Stark shift of dimethylphosphine at 200 kV/cm

Treat dimethylphosphine (SMILES CPC) as a rigid rotor with principal axes a, b and c, ignoring nuclear spin. Its calculated dipole (B3LYP/def2-SVPD) is 1.13 D along the b axis and 0.46 D along the c axis. With no angular momentum about the field, a state is a function of the field's direction n = (x, y, z) in the frame (a, b, c). In GHz, with its rounded rotational constants, a coupling of 0.5034 per D·kV/cm and L = −i n×∇ on the unit sphere,

H = 15.8 L_x² + 6.84 L_y² + 5.29 L_z² − 114y − 46z.

Bound its lowest eigenvalue E, and how well 200 kV/cm orients the dipole. All claims are about this model, not about experiment.

Bounds, including derived ones and any figure marked "at least", are rounded outwards (lower ones down, upper ones up), and the field term's minimum is rounded down. Gaps and percentages come from the printed bounds.

The field term alone gives E ≥ −122.931. To use the kinetic energy, take Barta's bound E ≥ min Hψ/ψ with ψ = exp(k·n). The linear part of this local energy is (21.09k_y − 114)y + (22.64k_z − 46)z, when k_x = 0, and the rest is −15.8(n×k)_x² − 6.84(n×k)_y² − 5.29(n×k)_z². Cancelling the linear part, with k ≈ (0, 5.41, 2.03), proves E ≥ −527, worse than before. The better choice k = (0, 1.67, 0.66) has

Hψ/ψ ≈ −78.78y − 31.058z − 17.733x² − 6.882y² + 34.83yz − 44.065z².

Add 51.02(x² + y² + z² − 1), which is zero, and complete the squares:

33.29x² + 44.14(y + 0.3946z − 0.8924)² + 0.08427(z + 0.1511)² − 86.175.

Done in exact fractions, this gives E ≥ −86.18.

From above, k = (0, 2.2, 0.9) has |⟨n⟩| = coth 2|k| − 1/(2|k|) = 0.789797, with |k| = 2.37697, and energy (0.789797/2.37697)(10.545·2.2² + 11.32·0.9² − 114·2.2 − 46·0.9). Hence E ≤ −77.08.

For a convergent ladder, keep the spherical harmonics up to J, and within the rest replace the field term by its minimum, about −122.931. That lowers H and leaves only shell J + 1 coupled; higher shells lie above 5.29(J + 2)(J + 3) − 122.931. At J = 0 the coupled levels solve E = −114²/[3(−101.8 − E)] − 46²/[3(−100.3 − E)], the rest of shell 1 lies at −110.8, and the bound is the least of all these.

J | lower | Ritz (upper) | gap/|E| | time
0 | −139 | 0 | 178% | 5 ms
1 | −113 | −61 | 67% | 5 ms
2 | −88 | −75 | 17% | 6 ms
3 | −78.45 | −77.68 | 0.99% | 5 ms
4 | −78.001 | −77.965 | 0.046% | 6 ms
5 | −77.9855 | −77.9842 | 0.0017% | 8 ms
6 | −77.985011 | −77.984984 | 3.5×10⁻⁵% | 8 ms
7 | −77.985004 | −77.985003 | 1.3×10⁻⁶% | 10 ms

So the exponentials miss E by 11% from below and 1.2% from above, and the ladder passes them at J = 3 and J = 3. Second-order perturbation theory, −(114²/21.09 + 46²/22.64)/3 = −237, is too low by at least 150. Harmonic libration about the field, with quanta 36.80 and 62.33, gives half their sum less 122.931, or −73.37, too high by at least 4.6. Taken alone, the dipole along b gives [−71.126, −71.125] and the dipole along c gives [−19.895, −19.894]; their sum is too low by at least 13.

E is concave in the field, and its slope against the relative field is −√(114² + 46²)⟨cos⟩, for the angle between dipole and field. At 198 and 202 kV/cm it is at least −77.0057 and −78.9657, against at most −77.985 midway. So (−77.0057 + 77.985)/0.01 ≤ √(114² + 46²)⟨cos⟩ ≤ (−77.985 + 78.9657)/0.01, and for dimethylphosphine ⟨cos⟩ lies in [0.7966, 0.7978]. The last Ritz state has ⟨n⟩ = (0, 0.743, 0.289), uncertified, for a dipole along (0, 0.927, 0.374). The next eigenvalue of this H, 12.13 above E without a field, lies in [−42.33242, −42.33240] by the last row's matrices, which is 35.6525 to 35.6527 above it.

Gaps and ratios use the printed bounds unless stated. Intermediate decimals and uncertified values are each rounded from full precision. The comparisons with E use the table's best bounds, which are tighter than the worked exponentials'.